Sturmian bounds for H₁₃¹²⁺ as a centred hexagonal antiprism

Nucleus 1 (charge 1) is at (0,0,0); nuclei 2–7 (charge 1) are at height z = 2.5, 2.5 from the z axis, at azimuths 0°, 60°, …, 300°; nuclei 8–13 (charge 1) are at height z = −2.5, 2.5 from the z axis, at azimuths 30°, 90°, …, 330°. They are held fixed. An electron in ℝ³, at distances r₁, …, r₁₃ from them, has H = −½Δ − 1/r₁ − … − 1/r₁₃ in atomic units. We enclose its ground energy E.

Bounds are rounded outwards (lower ones down, upper ones up), and the ratios Mv/v up for E's lower bound and down for its upper one. Gaps and percentages of −E come from the printed bounds.

The point group D₆d makes the sites within {2–13} equivalent. The table gives the distances Rᵢⱼ, the potential of the other charges Zⱼ, and ⟨H⟩ (rounded up) in each nucleus's own 1s orbital. Distances, overlaps and matrices are shown rounded, but used unrounded.
site | to 1 | to 2–13 | Σ Zⱼ/Rᵢⱼ | 1s energy
1 | – | 3.54 (×12) | 3.39 | −3.88
2 | 3.54 | 2.5 (×2), 4.33 (×2), 5, 5.16 (×2), 6.12 (×2), 6.95 (×2) | 2.75 | −3.22
Site 1 gives E ≤ −3.88, and merging all 13 units of charge gives E ≥ −84.5.

In the inner product of −½Δ + k²/2, k/rᵢ = Σₙ Pᵢₙ/n, where Pᵢₙ projects on the n² Sturmians of shell n about site i (hydrogen orbitals, all with exponent k). So H ≥ −k²/2 exactly when K = Σ ZᵢPᵢₙ/n is at most k (Birman–Schwinger). Past shell N, replacing 1/n by 1/(N+1) raises K and gives a lower bound on E, while replacing it by 0 gives an upper bound. As Σₙ Pᵢₙ = 1, either leaves a finite matrix.

For N = 1, K ≤ 6.5 + ½Σ ZᵢPᵢ₁, and that sum's nonzero eigenvalues are those of Mᵢⱼ = S(Rᵢⱼ)Zⱼ, with the overlap S(R) = (1+kR)e^(−kR). For a positive v, the top one lies between the least and greatest (Mv)ᵢ/vᵢ (Collatz–Wielandt). At k = 7.1, S(2.5) = 3.7×10⁻⁷ and the rest are under 0.0005. With v = 1 the greatest ratio is 1.001. So K ≤ 6.5 + 1.001/2 ≤ 7.1, and E ≥ −25.205.
For the upper bound, K ≥ Σ ZᵢPᵢ₁. At k = 1.37, S(2.5) = 0.144, S(3.54) = 0.046, S(4.33) = 0.018, S(5) = 0.0083, S(5.16) = 0.0068, S(6.12) = 0.0021 and S(6.95) = 0.00077. Here are M, with its columns summed over equivalent sites, and a v:
M | 1 | 2–13 | v | Mv/v
1 | 1 | 0.552 | 1 | 1.552
2 | 0.046 | 1.353 | 1 | 1.398
So K reaches 1.398 ≥ 1.37, and E ≤ −0.93845.

More shells, with k tuned, give these bounds in interval arithmetic. Only functions invariant under D₆d are needed, as the ground state is positive.
N | functions | tail 13/(N+1) | lower | upper | gap/(−E) | time
1 | 2 | 13/2 | −24.6 | −0.9 | 606% | 20 ms
2 | 6 | 13/3 | −12.6 | −1.3 | 289% | 20 ms
3 | 14 | 13/4 | −8.01 | −1.91 | 156% | 20 ms
4 | 26 | 13/5 | −5.82 | −2.40 | 87% | 30 ms
6 | 68 | 13/7 | −4.14 | −3.34 | 20% | 30 ms
8 | 141 | 13/9 | −3.95 | −3.84 | 2.8% | 70 ms
12 | 415 | 1 | −3.918 | −3.900 | 0.46% | 0.4 s
16 | 919 | 13/17 | −3.9136 | −3.9070 | 0.17% | 2.4 s
20 | 1720 | 13/21 | −3.9123 | −3.9089 | 0.087% | 7.4 s
From N = 12 to 20 the gap falls like N^−3.3. The upper bound passes site 1's −3.88 by N = 12. An uncertified Ritz calculation in 559 Gaussians gives −3.9109.

A cut only misprices the weight beyond it. Here, uncertified, are the N = 20 trial state's weights ⟨Pᵢₙ⟩ in percent, the Gaussians' ⟨1/rᵢ⟩ = −∂E/∂Zᵢ, and the same derivative of the N = 2 lower bound.
site | n=1 | 2 | 3 | 4 | 5 | 6 | 7 | 8 | n>8 | ⟨1/rᵢ⟩ | at N=2
1 | 34.7 | 33.2 | 17.7 | 8.5 | 3.9 | 1.3 | 0.3 | 0.1 | 0.3 | 0.955 | 1.67
2 | 0.4 | 1.3 | 4.0 | 10.3 | 20.1 | 26.7 | 21.8 | 9.5 | 5.9 | 0.287 | 1.94
So ⟨−½Δ⟩ ≈ −3.911 + 0.955 + 12×0.287 ≈ 0.49. Cutting only some sites from 12 shells to 2 drops the lower bound from −3.918 to −12.51 for {2–13} (220% of −E) and −3.958 for {1} (1.0%).

Taking one nucleus away, with the others fixed, releases its repulsion less the rise in E:
removed | N | new E | repulsion lost | net energy released
1 | 16 | [−3.3135, −3.3039] | [3.3941, 3.3942] | [2.785, 2.799]
2 | 7 | [−3.71, −3.47] | [2.7462, 2.7463] | [2.30, 2.55]
Losing nucleus 1 provably releases most among these.